H₄³⁺ as a zigzag, lowest π state: a lower bound from the local energy, built term by term

An electron moves around these fixed nuclei, with positions (x, y, z) in bohr:
  1: charge 1 at (2.25, 0.77, 0)
  2: charge 1 at (0.9, −0.45, 0)
  3: charge 1 at (−0.9, 0.45, 0)
  4: charge 1 at (−2.25, −0.77, 0)
E is the lowest level that is odd in z. In atomic units, without the constant repulsion between the nuclei, H = −∇²/2 + V, where V is the sum over the nuclei of −(charge)/(distance from the nucleus). The lowest such state is χ = z times a positive function, as it has no nodes beyond those that its symmetry forces. Since ∇²χ = 0, ∇²(χf) = χΔf, where Δf = ∇²f + 2∇χ·∇f/χ.
A variational calculation with many Gaussians gives E ≈ −1.0852 (computed). The task is to prove a lower bound without a basis set.

Terms that are alike share a coefficient, and are written as sums:
  Σ is over all the nuclei
  Σ_A is over nuclei 1 and 4
  Σ_B is over nuclei 2 and 3
  Σ_K is over the pairs (1, 2) and (4, 3), 1.8 apart
  Σ_L is over the pair (2, 3), 2.0 apart
Inside a sum, a is the electron's distance from the first nucleus and b from the second. So |∇a| = 1 and Δa = 4/a, and c = ∇a·∇b is the cosine of the angle between the directions to the two nuclei. Also r² = x² + y² + z².

The local energy of φ = χ exp(−S) is
  W = Hφ/φ = V + ΔS/2 − |∇S|²/2.
For any state ψ of this symmetry, integration by parts gives ⟨ψ|H − W|ψ⟩ = ∫|∇ψ − ψ∇φ/φ|²/2 ≥ 0, so E ≥ inf W (Barta's inequality). Here S must be finite inside the region. It may have cusps, but no kink across a surface, which would add a delta function to W. W is concave in the coefficients of S, so optimizing them is a convex problem with one constraint for each configuration, and only a few constraints are active. Adding a multiple of f to S changes W at the rate Δf/2 − ∇S·∇f. It can raise the best bound by at most its coefficient times the sum of these rates, weighted by the active constraints' Lagrange multipliers. Limits are for ε → 0⁺. Where W diverges, the constraint is that its leading coefficient is not negative, and the rates are those of that coefficient. The rates use the printed coefficients. Multipliers and optimized values are only computed. The multipliers add up to 1, apart from those where W diverges, and negligible ones are left out. “Proved” means that W ≥ the bound was verified for all configurations by interval arithmetic on boxes, with 1/r as a coordinate far away, and with each pole bounded through its coefficient. Proved bounds are rounded down, and the gaps and their percentages come from the bounds and E as printed.

Start with S = α Σ_A(a) + β Σ_B(a), a product of orbitals on all the nuclei. W's poles at the nuclei must not be negative, so α ≥ 1/2 and β ≥ 1/2. But far away all the ∇a are parallel, so |∇S|² tends to at least 4, and the best bound is only −2. S needs each cusp only near its own nucleus.

Each new term comes from a scan of simple ones, with additive constants sized from the variational calculation. Every candidate in turn is added, with all the coefficients roughly optimized, and one is picked by how close its bound comes to the computed E, with a penalty for a long formula. The other candidates shown are sampled afterwards, favouring those that gain, but leaving out any that beat it or nearly tie. Pairs of the candidates shown are tried too, though some may be skipped. A pair is kept only if it looks clearly better than those tried that include the term picked and have no tiny coefficient. The search also tries dropping a term that it added earlier, or changing any additive constant in it. These tries are reported only when they are adopted.

Round 1. About 140 candidates are tried for a term γf, including these:
  f = ln(0.5 Σ_A(exp(−0.6a)) + Σ_B(exp(−0.6a))).
  f = Σ_B(ln(2 + a)), Δf = Σ_B(4/(a(2 + a)) − 1/(2 + a)²).
  f = Σ_A(ln(5 + a)), Δf = Σ_A(4/(a(5 + a)) − 1/(5 + a)²).
  f = Σ_B(ln(5 + a)), Δf = Σ_B(4/(a(5 + a)) − 1/(5 + a)²).
  f = xy/√(10 + r²), Δf = 3r²xy/((10 + r²)²√(10 + r²)) − 9xy/((10 + r²)√(10 + r²)).
  f = ln(2 Σ_A(exp(−0.6a)) + Σ_B(exp(−0.6a))).
With all the coefficients optimized again:
  f | best γ | bound
  ln(0.5 Σ_A(exp(−0.6a)) + Σ_B(exp(−0.6a))) | −1.2 | −1.104
  Σ_B(ln(2 + a)) | 2.0 | −1.273
  Σ_A(ln(5 + a)) | 11 | −1.257
  Σ_B(ln(5 + a)) | 7.0 | −1.265
  xy/√(10 + r²) | no gain (meaning under about 1% of what is left to gain)
  ln(2 Σ_A(exp(−0.6a)) + Σ_B(exp(−0.6a))) | −1.1 | −1.126
Keep ln(0.5 Σ_A(exp(−0.6a)) + Σ_B(exp(−0.6a))), so that S = α Σ_A(a) + β Σ_B(a) + γ ln(0.5 Σ_A(exp(−0.6a)) + Σ_B(exp(−0.6a))).
With γ = −1.2, β = 0.07 and α = 0.237, E ≥ −1.1038 is proved, which leaves a gap of 0.019 to the computed E.
At the optimum, the active constraints are:
  (1) (0, 0, 1.5), 1.8 from nuclei 2 and 3: multiplier 0.65
  (2) (−3.6, 0.3, 0), 1.7 from nucleus 4: multiplier 0.35

Round 2. About 130 candidates are tried for a term δf, including these:
  f = Σ_L(ln(a² + b²)), Δf = Σ_L(20/(a² + b²) − 4a²/(a² + b²)² − 4b²/(a² + b²)² − 8abc/(a² + b²)²).
  f = Σ_A(√(5 + a²)), Δf = Σ_A(5/√(5 + a²) − a²/((5 + a²)√(5 + a²))).
  f = Σ_K(ln(1 + (a − b)²)), Δf = Σ_K(8(a − b)/(a(1 + (a − b)²)) − 8(a − b)/(b(1 + (a − b)²)) + 4(1 − c)/(1 + (a − b)²) + 8(a − b)²(c − 1)/(1 + (a − b)²)²).
  f = Σ_K(ln(5 + (a − b)²)), Δf = Σ_K(8(a − b)/(a(5 + (a − b)²)) − 8(a − b)/(b(5 + (a − b)²)) + 4(1 − c)/(5 + (a − b)²) + 8(a − b)²(c − 1)/(5 + (a − b)²)²).
  f = Σ_K(b/(5 + a)), Δf = Σ_K(4/(b(5 + a)) − 4b/(a(5 + a)²) − 2c/(5 + a)² + 2b/(5 + a)³).
With all the coefficients optimized again:
  f | rates at (1), (2) | weighted sum | best δ | bound
  Σ_L(ln(a² + b²)) | 0.26, −0.41 | 0.026 | 0.019 | −1.1032
  Σ_A(√(5 + a²)) | 0.45, −0.66 | 0.062 | 0.13 | −1.0952
  Σ_K(ln(1 + (a − b)²)) | −0.25, −0.51 | −0.34 | −0.0024 | −1.1029
  Σ_K(ln(5 + (a − b)²)) | 0.018, −0.11 | −0.027 | no gain
  Σ_K(b/(5 + a)) | 0.0568, −0.124 | −0.0065 | −0.69 | −1.1000
Keep Σ_A(√(5 + a²)), so that S = α Σ_A(a) + β Σ_B(a) + γ ln(0.5 Σ_A(exp(−0.6a)) + Σ_B(exp(−0.6a))) + δ Σ_A(√(5 + a²)).
With δ = 0.135, γ = −1.28, β = 0.05 and α = 0.128, E ≥ −1.0955 is proved, which leaves a gap of 0.010.
At the optimum, the active constraints are:
  (1) (0, 0, 1.1), 1.5 from nuclei 2 and 3: multiplier 0.34
  (2) (0, 0, 2.3), 2.5 from nuclei 2 and 3: multiplier 0.33
  (3) (−3.9, 0.8, 0), 2.3 from nucleus 4: multiplier 0.24
  (4) (−2.67, −0.02, 0), 0.86 from nucleus 4: multiplier 0.09

Round 3. About 120 candidates are tried for a term ηf, including these:
  f = 1/(5 + r²), Δf = 8r²/(5 + r²)³ − 10/(5 + r²)².
  f = ln(Σ(a)), for which, with m for the sum, ∇m = Σ((1)∇a), Δm = Σ(4/a) and Δf = Δm/m − |∇m|²/m².
  f = √(5 + r²), Δf = 5/√(5 + r²) − r²/((5 + r²)√(5 + r²)).
  f = Σ_L(ln(5 + (a − b)²)), Δf = Σ_L(8(a − b)/(a(5 + (a − b)²)) − 8(a − b)/(b(5 + (a − b)²)) + 4(1 − c)/(5 + (a − b)²) + 8(a − b)²(c − 1)/(5 + (a − b)²)²).
  f = √(1 + r²), Δf = 5/√(1 + r²) − r²/((1 + r²)√(1 + r²)).
  f = Σ_L(ab/(0.5 + a + b)), Δf = Σ_L(4a/(b(0.5 + a + b)) + 4b/(a(0.5 + a + b)) + 2c/(0.5 + a + b) − 2a(3 + c)/(0.5 + a + b)² − 2b(3 + c)/(0.5 + a + b)² + 4ab(1 + c)/(0.5 + a + b)³).
  f = ln(2 Σ_A(exp(−0.4a)) + Σ_B(exp(−0.4a))).
With all the coefficients optimized again:
  f | rates at (1), (2), (3), (4) | weighted sum | best η | bound
  1/(5 + r²) | −0.065, 0.019, 0.019, 0.020 | −0.0095 | −0.41 | −1.0931
  ln(Σ(a)) | 0.251, −0.0990, −0.187, 0.00982 | 0.0087 | 0.19 | −1.0944
  √(5 + r²) | 0.62, −0.081, −0.64, −0.16 | 0.016 | 0.021 | −1.0950
  Σ_L(ln(5 + (a − b)²)) | 0.36, 0.13, −0.13, −0.29 | 0.11 | 0.050 | −1.0915
  √(1 + r²) | 0.92, −0.17, −0.73, −0.25 | 0.059 | 0.075 | −1.0918
  Σ_L(ab/(0.5 + a + b)) | 0.25, −0.13, −0.35, −0.012 | −0.043 | −0.074 | −1.0924
  ln(2 Σ_A(exp(−0.4a)) + Σ_B(exp(−0.4a))) | −0.176, 0.0995, 0.200, −0.311 | −0.0070 | −0.39 | −1.0938
Keep Σ_L(ln(5 + (a − b)²)), so that S = α Σ_A(a) + β Σ_B(a) + γ ln(0.5 Σ_A(exp(−0.6a)) + Σ_B(exp(−0.6a))) + δ Σ_A(√(5 + a²)) + η Σ_L(ln(5 + (a − b)²)).
With η = 0.05, δ = 0.15, γ = −1.38, β = 0.019 and α = 0.1157, E ≥ −1.0918 is proved, which leaves a gap of 0.0066.
At the optimum, the active constraints are:
  (1) (−1, 0.6, 2.5), 2.5 from nucleus 3: multiplier 0.38
  (2) (−0.4, 0, 1.1), 1.3 from nucleus 3: multiplier 0.33
  (3) (2.3, −0.4, 0), 1.2 from nucleus 1: multiplier 0.15
  (4) (−3.3, 1.5, 0), 2.5 from nucleus 4: multiplier 0.14

Round 4. About 110 candidates are tried for a term ζf, including these:
  f = x²/√(5 + r²), Δf = −9x²/((5 + r²)√(5 + r²)) + 3r²x²/((5 + r²)²√(5 + r²)) + 2/√(5 + r²).
  f = Σ_K((a − b)²), Δf = Σ_K(20 − 8a/b − 8b/a − 4c).
  f = x²/(10 + r²), Δf = 2/(10 + r²) − 18x²/(10 + r²)² + 8r²x²/(10 + r²)³.
One more from the sample is left out, because its weighted sum of rates is unreliable.
With all the coefficients optimized again:
  f | rates at (1), (2), (3), (4) | weighted sum | best ζ | bound
  x²/√(5 + r²) | 0.12, 0.34, −1.2, −1.2 | −0.19 | −0.013 | −1.0906
  Σ_K((a − b)²) | 0.79, −0.21, 1.7, 0.63 | 0.57 | 0.0043 | −1.0894
  x²/(10 + r²) | 0.022, 0.074, −0.27, −0.21 | −0.037 | −0.059 | −1.0905
Keep Σ_K((a − b)²), so that S = α Σ_A(a) + β Σ_B(a) + γ ln(0.5 Σ_A(exp(−0.6a)) + Σ_B(exp(−0.6a))) + δ Σ_A(√(5 + a²)) + η Σ_L(ln(5 + (a − b)²)) + ζ Σ_K((a − b)²).
With ζ = 0.0043, η = 0.06, δ = 0.14, γ = −1.414, β = 0.021 and α = 0.1098, E ≥ −1.0895 is proved, which leaves a gap of 0.0043.
At the optimum, the active constraints are:
  (1) (−0.9, 0.6, 2.3), 2.3 from nucleus 3: multiplier 0.31
  (2) (0.1, 3, 0), 2.7 from nucleus 3: multiplier 0.28
  (3) (0.33, −0.22, 1), 1.2 from nucleus 2: multiplier 0.25
  (4) (2.5, −0.3, 0), 1.1 from nucleus 1: multiplier 0.16

Round 5. About 110 candidates are tried for a term κf, including these:
  f = Σ_L(1/(a² + b²)), Δf = Σ_L(−20/(a² + b²)² + 8a²/(a² + b²)³ + 8b²/(a² + b²)³ + 16abc/(a² + b²)³).
  f = xy/(10 + r²)², Δf = 24r²xy/(10 + r²)⁴ − 36xy/(10 + r²)³.
  f = ln(Σ(1/(2 + a²))), for which, with m for the sum, ∇m = Σ((−2a/(2 + a²)²)∇a), Δm = Σ(8a²/(2 + a²)³ − 10/(2 + a²)²) and Δf = Δm/m − |∇m|²/m².
  f = Σ_K(1/(1 + ab)), Δf = Σ_K(−4a/(b(1 + ab)²) − 4b/(a(1 + ab)²) − 2c/(1 + ab)² + 2a²/(1 + ab)³ + 2b²/(1 + ab)³ + 4abc/(1 + ab)³).
  f = Σ_B(1/(1 + a²)), Δf = Σ_B(8a²/(1 + a²)³ − 10/(1 + a²)²).
With all the coefficients optimized again:
  f | rates at (1), (2), (3), (4) | weighted sum | best κ | bound
  Σ_L(1/(a² + b²)) | 0.0368, 0.0277, −0.135, 0.0318 | −0.0095 | no gain
  xy/(10 + r²)² | 0.0017, −0.00010, 0.0011, 0.0054 | 0.0016 | 0.54 | −1.0888
  ln(Σ(1/(2 + a²))) | 0.234, 0.282, −0.389, −0.378 | −0.0062 | no gain
  Σ_K(1/(1 + ab)) | 0.083, 0.069, −0.079, −0.098 | 0.0096 | 0.010 | −1.0893
  Σ_B(1/(1 + a²)) | 0.13, 0.098, −0.24, 0.095 | 0.023 | 0.0044 | −1.0893
Keep xy/(10 + r²)², so that S = α Σ_A(a) + β Σ_B(a) + γ ln(0.5 Σ_A(exp(−0.6a)) + Σ_B(exp(−0.6a))) + δ Σ_A(√(5 + a²)) + η Σ_L(ln(5 + (a − b)²)) + ζ Σ_K((a − b)²) + κxy/(10 + r²)².
With κ = 0.5, ζ = 0.0038, η = 0.065, δ = 0.14, γ = −1.404, β = 0.021 and α = 0.1128, E ≥ −1.0889 is proved, which leaves a gap of 0.0037.
At the optimum, the active constraints are:
  (1) (−0.66, −0.11, 1.04), 1.2 from nucleus 3: multiplier 0.35
  (2) (−0.3, −3, 0), 2.8 from nucleus 2: multiplier 0.31
  (3) (1.3, 0, 2.3), 2.4 from nucleus 2: multiplier 0.14
  (4) (−3.7, 1, 0), 2.3 from nucleus 4: multiplier 0.12
  (5) (−2.5, 0.3, 0), 1.1 from nucleus 4: multiplier 0.08

Round 6. About 100 candidates are tried for a term νf, including these:
  f = Σ_K(ln(5 + (a − b)²)).
  f = x²y²/(5 + r²)³, Δf = 2x²/(5 + r²)³ + 2y²/(5 + r²)³ − 78x²y²/(5 + r²)⁴ + 48r²x²y²/(5 + r²)⁵.
  f = Σ_K(a/(5 + b)), Δf = Σ_K(4/(a(5 + b)) − 4a/(b(5 + b)²) − 2c/(5 + b)² + 2a/(5 + b)³).
  f = x²y²/(1 + r²)³, Δf = 2x²/(1 + r²)³ + 2y²/(1 + r²)³ − 78x²y²/(1 + r²)⁴ + 48r²x²y²/(1 + r²)⁵.
  f = y²/(1 + r²)², Δf = 2/(1 + r²)² − 36y²/(1 + r²)³ + 24r²y²/(1 + r²)⁴.
One more from the sample is left out, because its weighted sum of rates is unreliable.
With all the coefficients optimized again:
  f | rates at (1), (2), (3), (4), (5) | weighted sum | best ν | bound
  Σ_K(ln(5 + (a − b)²)) | −0.018, −0.11, 0.13, 0.026, 0.12 | −0.0095 | −0.012 | −1.0887
  x²y²/(5 + r²)³ | 0.0015, 0.0029, 0.00098, −0.00036, 0.0027 | 0.0017 | 0.42 | −1.0882
  Σ_K(a/(5 + b)) | 0.0534, −0.0539, −0.0314, −0.0571, 0.142 | 0.0021 | 0.080 | −1.0886
  x²y²/(1 + r²)³ | 0.024, 0.0084, 0.0033, 0.00067, 0.011 | 0.012 | 0.011 | −1.0886
  y²/(1 + r²)² | 0.15, 0.00066, 0.016, 0.0030, 0.015 | 0.057 | 0.0026 | −1.0886
Keep x²y²/(5 + r²)³, so that S = α Σ_A(a) + β Σ_B(a) + γ ln(0.5 Σ_A(exp(−0.6a)) + Σ_B(exp(−0.6a))) + δ Σ_A(√(5 + a²)) + η Σ_L(ln(5 + (a − b)²)) + ζ Σ_K((a − b)²) + κxy/(10 + r²)² + νx²y²/(5 + r²)³.
With ν = 0.4, κ = 0.4, ζ = 0.0045, η = 0.07, δ = 0.14, γ = −1.426, β = 0.0187 and α = 0.1074, E ≥ −1.0883 is proved, which leaves a gap of 0.0031.
At the optimum, the active constraints are:
  (1) (−0.45, −2.93, 0.01), 2.8 from nuclei 2 and 4: multiplier 0.3
  (2) (3.15, −1.33, 0), 2.3 from nucleus 1: multiplier 0.28
  (3) (−0.5, 0.1, 1.1), 1.2 from nucleus 3: multiplier 0.23
  (4) (0.98, 0.55, 0.91), 1.4 from nucleus 2: multiplier 0.17
  (5) (−2.4, 0.2, 0), 0.98 from nucleus 4: multiplier 0.02

Round 7. About 90 candidates are tried for a term τf, including these:
  f = Σ_L(ab/(0.5 + a + b)).
  f = Σ_K((a − b)²/(a + b)²), Δf = Σ_K(8(a − b)/(a(a + b)²) − 8(a − b)/(b(a + b)²) + 4(1 − c)/(a + b)² − 8(a − b)²/(a(a + b)³) − 8(a − b)²/(b(a + b)³) + 12(1 + c)(a − b)²/(a + b)⁴).
  f = Σ_L(ln(a² + b²)).
  f = Σ_L(ln(1 + (a − b)²)), Δf = Σ_L(8(a − b)/(a(1 + (a − b)²)) − 8(a − b)/(b(1 + (a − b)²)) + 4(1 − c)/(1 + (a − b)²) + 8(a − b)²(c − 1)/(1 + (a − b)²)²).
  f = x²y²/(10 + r²)³, Δf = 2x²/(10 + r²)³ + 2y²/(10 + r²)³ − 78x²y²/(10 + r²)⁴ + 48r²x²y²/(10 + r²)⁵.
  f = Σ_L(ab/(5 + a + b)), Δf = Σ_L(4a/(b(5 + a + b)) + 4b/(a(5 + a + b)) + 2c/(5 + a + b) − 2a(3 + c)/(5 + a + b)² − 2b(3 + c)/(5 + a + b)² + 4ab(1 + c)/(5 + a + b)³).
With all the coefficients optimized again:
  f | rates at (1), (2), (3), (4), (5) | weighted sum | best τ | bound
  Σ_L(ab/(0.5 + a + b)) | −0.22, −0.26, 0.30, 0.25, 0.15 | −0.024 | −0.044 | −1.08766
  Σ_K((a − b)²/(a + b)²) | 0.013, 0.031, −0.0057, 0.18, 0.12 | 0.044 | 0.0057 | −1.08804
  Σ_L(ln(a² + b²)) | −0.36, −0.40, 0.78, 0.51, −0.18 | 0.043 | 0.014 | −1.08763
  Σ_L(ln(1 + (a − b)²)) | −0.045, −0.31, 0.058, −0.067, −0.73 | −0.11 | −0.0025 | −1.08798
  x²y²/(10 + r²)³ | 0.00094, −0.0018, 0.00017, 0.000031, 0.0012 | −0.00015 | −0.67 | −1.08813
  Σ_L(ab/(5 + a + b)) | −0.163, −0.192, 0.226, 0.202, 0.120 | −0.014 | −0.088 | −1.08758
Keep Σ_L(ab/(5 + a + b)), so that S = α Σ_A(a) + β Σ_B(a) + γ ln(0.5 Σ_A(exp(−0.6a)) + Σ_B(exp(−0.6a))) + δ Σ_A(√(5 + a²)) + η Σ_L(ln(5 + (a − b)²)) + ζ Σ_K((a − b)²) + κxy/(10 + r²)² + νx²y²/(5 + r²)³ + τ Σ_L(ab/(5 + a + b)).
With τ = −0.09, ν = 0.6, κ = 0.8, ζ = 0.0044, η = 0.057, δ = 0.155, γ = −1.4, β = 0.0297 and α = 0.1122, E ≥ −1.0877 is proved, which leaves a gap of 0.0025.

In all, S = 0.1122 Σ_A(a) + 0.0297 Σ_B(a) − 1.4 ln(0.5 Σ_A(exp(−0.6a)) + Σ_B(exp(−0.6a))) + 0.155 Σ_A(√(5 + a²)) + 0.057 Σ_L(ln(5 + (a − b)²)) + 0.0044 Σ_K((a − b)²) + 0.8xy/(10 + r²)² + 0.6x²y²/(5 + r²)³ − 0.09 Σ_L(ab/(5 + a + b))
gives E ≥ −1.0877. The gap is 0.23% of the binding energy, −E.